Ground-state bootstrap of a soft mode with three components

On the whole of ℝ³, with ħ = 1, H = ½(p_x² + p_y² + p_z²) + V and
  V = (x² + y² + z²) + 0.5(x² + y² + z²)² − 0.25xy − 2xyz.
Bound the ground energy E₀ on both sides.

Bounds, including derived ones, are rounded outwards (lower ones down, upper ones up). Widths and growth factors come from the printed numbers, and keep two significant digits.

Expanded, V = 0.5x⁴ + x²y² + x²z² + 0.5y⁴ + y²z² + 0.5z⁴ − 2xyz + x² − 0.25xy + y² + z². The ground state is invariant under (x, y) → (−x, −y) and (x, y) → (y, x). The partial derivatives of V are
  V_x = 2x³ + 2xy² + 2xz² − 2yz + 2x − 0.25y
  V_y = 2x²y + 2y³ + 2yz² − 2xz − 0.25x + 2y
  V_z = 2x²z + 2y²z + 2z³ − 2xy + 2z
Stationarity, ⟨[H, O]⟩ = 0, gives
  O = xp_x: ⟨p_x²⟩ = 2⟨x⁴⟩ + 2⟨x²y²⟩ + 2⟨x²z²⟩ − 2⟨xyz⟩ + 2⟨x²⟩ − 0.25⟨xy⟩
  O = zp_z: ⟨p_z²⟩ = 2⟨x²z²⟩ + 2⟨y²z²⟩ + 2⟨z⁴⟩ − 2⟨xyz⟩ + 2⟨z²⟩
  O = p_z: 2⟨x²z⟩ + 2⟨y²z⟩ + 2⟨z³⟩ − 2⟨xy⟩ + 2⟨z⟩ = 0
So E₀ = ⟨ε⟩, with ε = 1.5x⁴ + 3x²y² + 3x²z² + 1.5y⁴ + 3y²z² + 1.5z⁴ − 5xyz + 2x² − 0.5xy + 2y² + 2z².

Every state has ⟨O†O⟩ ≥ 0, and the ground state also has ⟨O†[H, O]⟩ ≥ 0, as O cannot lower its energy. For O = ∂_x + W, with a polynomial W, these are ⟨P⟩ ≥ 0 and ⟨N⟩ ≥ 0, where
  P = xV_x + W² − W_x, N = ½V_xx − 2WV_x + 0.5|∇W|², and likewise in the other variables.

From below:
  O = ∂_x + 1.9x − 0.07y − 0.35yz: P₁ = 2x⁴ + 2x²y² + 2x²z² + 0.1225y²z² − 3.33xyz + 0.049y²z + 5.61x² − 0.516xy + 0.0049y² − 1.9
  O = ∂_y − 0.07x + 1.9y − 0.35xz: P₂ = 2x²y² + 0.1225x²z² + 2y⁴ + 2y²z² + 0.049x²z − 3.33xyz + 0.0049x² − 0.516xy + 5.61y² − 1.9
  O = ∂_z + 1.9z − 0.01x² − 0.35xy − 0.01y²: P₃ = 0.0001x⁴ + 0.007x³y + 0.1227x²y² + 2x²z² + 0.007xy³ + 0.0001y⁴ + 2y²z² + 2z⁴ − 0.038x²z − 3.33xyz − 0.038y²z + 5.61z² − 1.9
  ε − 0.5P₁ − 0.5P₂ − 0.5P₃ = 0.49995x⁴ − 0.0035x³y + 0.93865x²y² + 0.93875x²z² − 0.0035xy³ + 0.49995y⁴ + 0.93875y²z² + 0.5z⁴ − 0.0055x²z − 0.005xyz − 0.0055y²z − 0.80745x² + 0.016xy − 0.80745y² − 0.805z² + 2.85
This equals 2.5 + Σ vᵀGv, where the positive pivots of G's Gaussian elimination show that it is a sum of squares:
  v = (z², y², xy, x², 1), G = [0.5, 0.460875, −0.0092, 0.460875, −0.4025; 0.460875, 0.49995, −0.00175, 0.46, −0.405575; −0.0092, −0.00175, 0.01865, −0.00175, 0.0057; 0.460875, 0.46, −0.00175, 0.49995, −0.405575; −0.4025, −0.405575, 0.0057, −0.405575, 0.35], pivots ≈ 0.50, 0.075, 0.018, 0.058, 0.0040
  v = (yz, xz, y, x), G = [0.017, 0.0092, −0.00275, −0.0012; 0.0092, 0.017, −0.0013, −0.00275; −0.00275, −0.0013, 0.0037, 0.0023; −0.0012, −0.00275, 0.0023, 0.0037], pivots ≈ 0.017, 0.012, 0.0033, 0.0018
Hence E₀ ≥ 2.5.

From above:
  O = ∂_x + 2.4x: N₄ = −9.6x⁴ − 9.6x²y² − 9.6x²z² + 9.6xyz − 6.6x² + 1.2xy + y² + z² + 3.88
  O = ∂_y + 2.4y: N₅ = −9.6x²y² − 9.6y⁴ − 9.6y²z² + 9.6xyz + x² + 1.2xy − 6.6y² + z² + 3.88
  O = ∂_z + 2.4z: N₆ = −9.6x²z² − 9.6y²z² − 9.6z⁴ + 9.6xyz + x² + y² − 6.6z² + 3.88
  −ε − 0.2N₄ − 0.2N₅ − 0.2N₆ = 0.42x⁴ + 0.84x²y² + 0.84x²z² + 0.42y⁴ + 0.84y²z² + 0.42z⁴ − 0.76xyz − 1.08x² + 0.02xy − 1.08y² − 1.08z² − 2.328
This equals −3.3 + Σ vᵀGv:
  v = (y², xy, x² + z², z, 1), G = [0.42, 0, 0.286, 0, −0.54; 0, 0.268, 0, −0.187, 0.01; 0.286, 0, 0.42, 0, −0.611; 0, −0.187, 0, 0.142, 0; −0.54, 0.01, −0.611, 0, 0.972], pivots ≈ 0.42, 0.27, 0.23, 0.012, 0.010
  v = (yz, x), G = [0.268, −0.193; −0.193, 0.142], pivots ≈ 0.27, 0.0030
Hence E₀ ≤ 3.3.

Give weight 1 to x, y and z and weight 2 to each momentum. Both conditions, for all O up to a total weight, and stationarity, for products of two such O, form a semidefinite program in the moments. Its least and greatest ⟨H⟩ bound E₀, and its duals are checked exactly. The width between the bounds is relative to the zero-point energy, E₀ − min V ≈ 2.70.

constraints | free moments | lower | upper | width | seconds
⟨V⟩ with position moments only | 13 | −0.0001 | none | — | 0.03
weight 2, without ⟨O†[H, O]⟩ ≥ 0 | 12 | 2.51 | none | — | 0.03
weight 2 (13 operators) | 15 | 2.51 | 3.10 | 0.22 | 0.06
weight 3 (32 operators) | 41 | 2.6949 | 2.713 | 0.0067 | 0.2
weight 4 (71 operators) | 80 | 2.6965091 | 2.69663 | 4.5×10⁻⁵ | 1
weight 5 (140 operators) | 159 | 2.69651316 | 2.69651321 | 1.9×10⁻⁸ | 10

Trial states give E₀ ≤ 2.709 (Hartree product) and E₀ ≤ 2.69651317 (24 oscillator states a variable). The bootstrap's upper bound passes the first at weight 4.

With constraints left out at weight 4, each bound's distance from the opposite end of the best interval, [2.69651316, 2.69651317], grows by the factor in brackets:

restriction | lower | upper
momenta appear in no product | 2.6900 (×1600) | 3.01 (×2700)
no O above weight 2 mixes variables | 2.685 (×2800) | 2.775 (×670)
no O above weight 2 mixes three variables | 2.6965076 (×1.4) | 2.69678 (×2.3)
⟨O†O⟩ only without momenta | 2.55 (×36000) | 2.718 (×180)
⟨O†[H, O]⟩ ≥ 0 only to weight 3, stationarity kept | 2.6949 (×400) | 2.713 (×140)

The same constraints bound other means. The further columns are uncertified.

mean of | certified at weight 4 | a loose optimum at weight 2, without ⟨O†[H, O]⟩ ≥ 0 | Hartree product state
z | [0.002722, 0.002789] | 0.0042 | 0 within 10⁻⁴
x² | [0.24321, 0.24330] | 0.2687 | 0.24
z² | [0.24296, 0.24305] | 0.27 | 0.24
xy | [0.006757, 0.006826] | 0.0098 | 0 within 10⁻⁴
y²z² | [0.05709, 0.05718] | 0.072 | 0.058
x⁴ | [0.17003, 0.17015] | 0.07224 | 0.17
p_x² | [1.03829, 1.03841] | 0.94 | 1.04

The loose optimum has ⟨x⁴⟩/⟨x²⟩² = 1.00, as if |x| took a single value, while the true ratio is in [2.872, 2.877]. O = x + y + 0.12xz + 0.12yz − 0.04x³ − 0.04x²y − 0.04xy² − 0.04xz² − 0.04y³ − 0.04yz² has zero mean, ⟨O[H, O]⟩ ≤ 0.9142 and ⟨O²⟩ ≥ 0.4598, so E₁ − E₀ ≤ 1.989 (diagonalization gives 1.987). The variance of z is at least 0.242, so the dipole sum rule makes its polarizability at least 4 × 0.242² ≥ 0.234.